Anticommuting sets for eight Majorana fermions with five couplings

The γᵢ are Hermitian, with γᵢγⱼ + γⱼγᵢ = 2δᵢⱼ, and act on 16 states, of both fermion parities. A string is a Hermitian product such as iγ₁γ₂, and squares to 1. Enclose the lowest eigenvalue E₀ of
  (a) H = iγ₂γ₃ − iγ₃γ₅ + 2γ₁γ₅γ₆γ₈ − γ₁γ₅γ₇γ₈ + γ₂γ₄γ₆γ₇
  (b) H = 2iγ₂γ₃ + 3iγ₃γ₅ + 4γ₁γ₅γ₆γ₈ − 2γ₁γ₅γ₇γ₈ + 3γ₂γ₄γ₆γ₇
  (c) H = −2iγ₂γ₃ − 3iγ₃γ₅ + γ₁γ₅γ₆γ₈ − 2γ₁γ₅γ₇γ₈ + 2γ₂γ₄γ₆γ₇

Bounds are rounded outwards (lower ones down, upper ones up). Percentages come from the rounded numbers as printed.

(a) Giving each term its own lowest eigenvalue, E₀ ≥ −6. These terms anticommute:
  iγ₂γ₃ with iγ₃γ₅, γ₂γ₄γ₆γ₇
  iγ₃γ₅ with γ₁γ₅γ₆γ₈, γ₁γ₅γ₇γ₈
  γ₁γ₅γ₆γ₈ with γ₁γ₅γ₇γ₈, γ₂γ₄γ₆γ₇
  γ₁γ₅γ₇γ₈ with γ₂γ₄γ₆γ₇
A sum Σ aP of mutually anticommuting strings squares to Σ a², so it is at least −√(Σ a²). Splitting the terms into such groups,
  iγ₂γ₃ − iγ₃γ₅ ≥ −√(1 + 1) = −√2
  γ₂γ₄γ₆γ₇ + 2γ₁γ₅γ₆γ₈ − γ₁γ₅γ₇γ₈ ≥ −√(1 + 4 + 1) = −√6
and E₀ ≥ −√2 − √6 ≥ −3.8638.

Putting a = ⟨P⟩ gives Σ⟨P⟩² ≤ 1 on any such set. These inequalities can be added with weights, even where the sets overlap. The weighted sets
  3 × {iγ₂γ₃, iγ₃γ₅}
  2 × {iγ₃γ₅, γ₁γ₅γ₆γ₈, γ₁γ₅γ₇γ₈}
  5 × {γ₁γ₅γ₆γ₈, γ₁γ₅γ₇γ₈, γ₂γ₄γ₆γ₇}
add up to 3⟨iγ₂γ₃⟩² + 5⟨iγ₃γ₅⟩² + 7⟨γ₁γ₅γ₆γ₈⟩² + 7⟨γ₁γ₅γ₇γ₈⟩² + 5⟨γ₂γ₄γ₆γ₇⟩² ≤ 10. By Cauchy–Schwarz, with each squared coupling divided by its coefficient in that sum,
  ⟨H⟩² ≤ 10·(1/3 + 1/5 + 4/7 + 1/7 + 1/5) = 304/21,
so E₀ ≥ −3.8048.

For an upper bound, start from the uniform mixture with iγ₂γ₃ = γ₁γ₅γ₆γ₈ = −1. With c = cos θ and s = sin θ, U = exp(iθG/2) has U†PU = cP + i·sPG if P anticommutes with G. Apply U in turn for
  G = iγ₆γ₇, c₁ = 15/17, s₁ = −8/17
  G = iγ₂γ₅, c₂ = 24/25, s₂ = 7/25
  G = γ₃γ₄γ₆γ₇, c₃ = 24/25, s₃ = 7/25
Only products of the fixed strings have nonzero means in the starting state, so ⟨iγ₂γ₃⟩ = −c₂c₃ = −576/625, ⟨iγ₃γ₅⟩ = s₂c₃ = 168/625, ⟨γ₁γ₅γ₆γ₈⟩ = −c₁c₂c₃ = −1728/2125, ⟨γ₁γ₅γ₇γ₈⟩ = −s₁c₂c₃ = 4608/10625, ⟨γ₂γ₄γ₆γ₇⟩ = −c₂s₃ = −168/625. This gives ⟨H⟩ = −576/625 − 168/625 + 2·(−1728/2125) − 4608/10625 − 168/625 ≤ −3.5192.

Hence −3.8048 ≤ E₀ ≤ −3.5192, a gap of 8.1% of the trial energy's depth below the spectrum's mean (at 0). Numerically (uncertified) E₀ ≈ −3.8042, so the upper bound has over 99% of the slack.

(b) Term by term, E₀ ≥ −14. Grouping the terms,
  2iγ₂γ₃ + 3iγ₃γ₅ ≥ −√(4 + 9) = −√13
  3γ₂γ₄γ₆γ₇ + 4γ₁γ₅γ₆γ₈ − 2γ₁γ₅γ₇γ₈ ≥ −√(9 + 16 + 4) = −√29
and E₀ ≥ −√13 − √29 ≥ −8.9908.

The weighted sets
  3 × {iγ₂γ₃, iγ₃γ₅}
  2 × {iγ₃γ₅, γ₁γ₅γ₆γ₈, γ₁γ₅γ₇γ₈}
  5 × {γ₁γ₅γ₆γ₈, γ₁γ₅γ₇γ₈, γ₂γ₄γ₆γ₇}
add up to 3⟨iγ₂γ₃⟩² + 5⟨iγ₃γ₅⟩² + 7⟨γ₁γ₅γ₆γ₈⟩² + 7⟨γ₁γ₅γ₇γ₈⟩² + 5⟨γ₂γ₄γ₆γ₇⟩² ≤ 10. By Cauchy–Schwarz,
  ⟨H⟩² ≤ 10·(4/3 + 9/5 + 16/7 + 4/7 + 9/5) = 1636/21,
so E₀ ≥ −8.8264.

For an upper bound, start from the uniform mixture with iγ₃γ₅ = γ₂γ₄γ₆γ₇ = −1. Apply U in turn for
  G = γ₁γ₃γ₆γ₈, c₁ = 4/5, s₁ = −3/5
  G = γ₁γ₃γ₇γ₈, c₂ = 24/25, s₂ = 7/25
  G = iγ₂γ₅, c₃ = 40/41, s₃ = 9/41
Then ⟨iγ₂γ₃⟩ = −c₁c₂s₃ = −864/5125, ⟨iγ₃γ₅⟩ = ⟨γ₂γ₄γ₆γ₇⟩ = −c₁c₂c₃ = −768/1025, ⟨γ₁γ₅γ₆γ₈⟩ = s₁c₃ = −24/41, ⟨γ₁γ₅γ₇γ₈⟩ = c₁s₂c₃ = 224/1025. This gives ⟨H⟩ = 2·(−864/5125) + 3·(−768/1025) + 4·(−24/41) − 2·(224/1025) + 3·(−768/1025) ≤ −7.6113.

Hence −8.8264 ≤ E₀ ≤ −7.6113, a gap of 16% of the trial energy's depth below the spectrum's mean (at 0). Numerically E₀ ≈ −8.8254, so the upper bound has over 99% of the slack.

(c) Term by term, E₀ ≥ −10. Grouping the terms,
  −2iγ₂γ₃ + 2γ₂γ₄γ₆γ₇ ≥ −√(4 + 4) = −2√2
  −3iγ₃γ₅ + γ₁γ₅γ₆γ₈ − 2γ₁γ₅γ₇γ₈ ≥ −√(9 + 1 + 4) = −√14
and E₀ ≥ −2√2 − √14 ≥ −6.5701.

The weighted sets
  7 × {iγ₂γ₃, iγ₃γ₅}
  2 × {iγ₃γ₅, γ₁γ₅γ₆γ₈, γ₁γ₅γ₇γ₈}
  6 × {γ₁γ₅γ₆γ₈, γ₁γ₅γ₇γ₈, γ₂γ₄γ₆γ₇}
add up to 7⟨iγ₂γ₃⟩² + 9⟨iγ₃γ₅⟩² + 8⟨γ₁γ₅γ₆γ₈⟩² + 8⟨γ₁γ₅γ₇γ₈⟩² + 6⟨γ₂γ₄γ₆γ₇⟩² ≤ 15. By Cauchy–Schwarz,
  ⟨H⟩² ≤ 15·(4/7 + 9/9 + 1/8 + 4/8 + 4/6) = 2405/56,
so E₀ ≥ −6.5534.

For an upper bound, start from the uniform mixture with iγ₃γ₅ = 1, γ₂γ₄γ₆γ₇ = −1. Apply U in turn for
  G = iγ₂γ₅, c₁ = 12/13, s₁ = 5/13
  G = γ₁γ₃γ₇γ₈, c₂ = 24/25, s₂ = −7/25
  G = γ₁γ₃γ₆γ₈, c₃ = 40/41, s₃ = 9/41
Then ⟨iγ₂γ₃⟩ = s₁c₂c₃ = 192/533, ⟨iγ₃γ₅⟩ = c₁c₂c₃ = 2304/2665, ⟨γ₁γ₅γ₆γ₈⟩ = −c₁c₂s₃ = −2592/13325, ⟨γ₁γ₅γ₇γ₈⟩ = −c₁s₂ = 84/325, ⟨γ₂γ₄γ₆γ₇⟩ = −c₁c₂c₃ = −2304/2665. This gives ⟨H⟩ = −2·(192/533) − 3·(2304/2665) − 2592/13325 − 2·(84/325) + 2·(−2304/2665) ≤ −5.7545.

Hence −6.5534 ≤ E₀ ≤ −5.7545, a gap of 14% of the trial energy's depth below the spectrum's mean (at 0). Numerically E₀ ≈ −6.5532, so the upper bound has over 99% of the slack.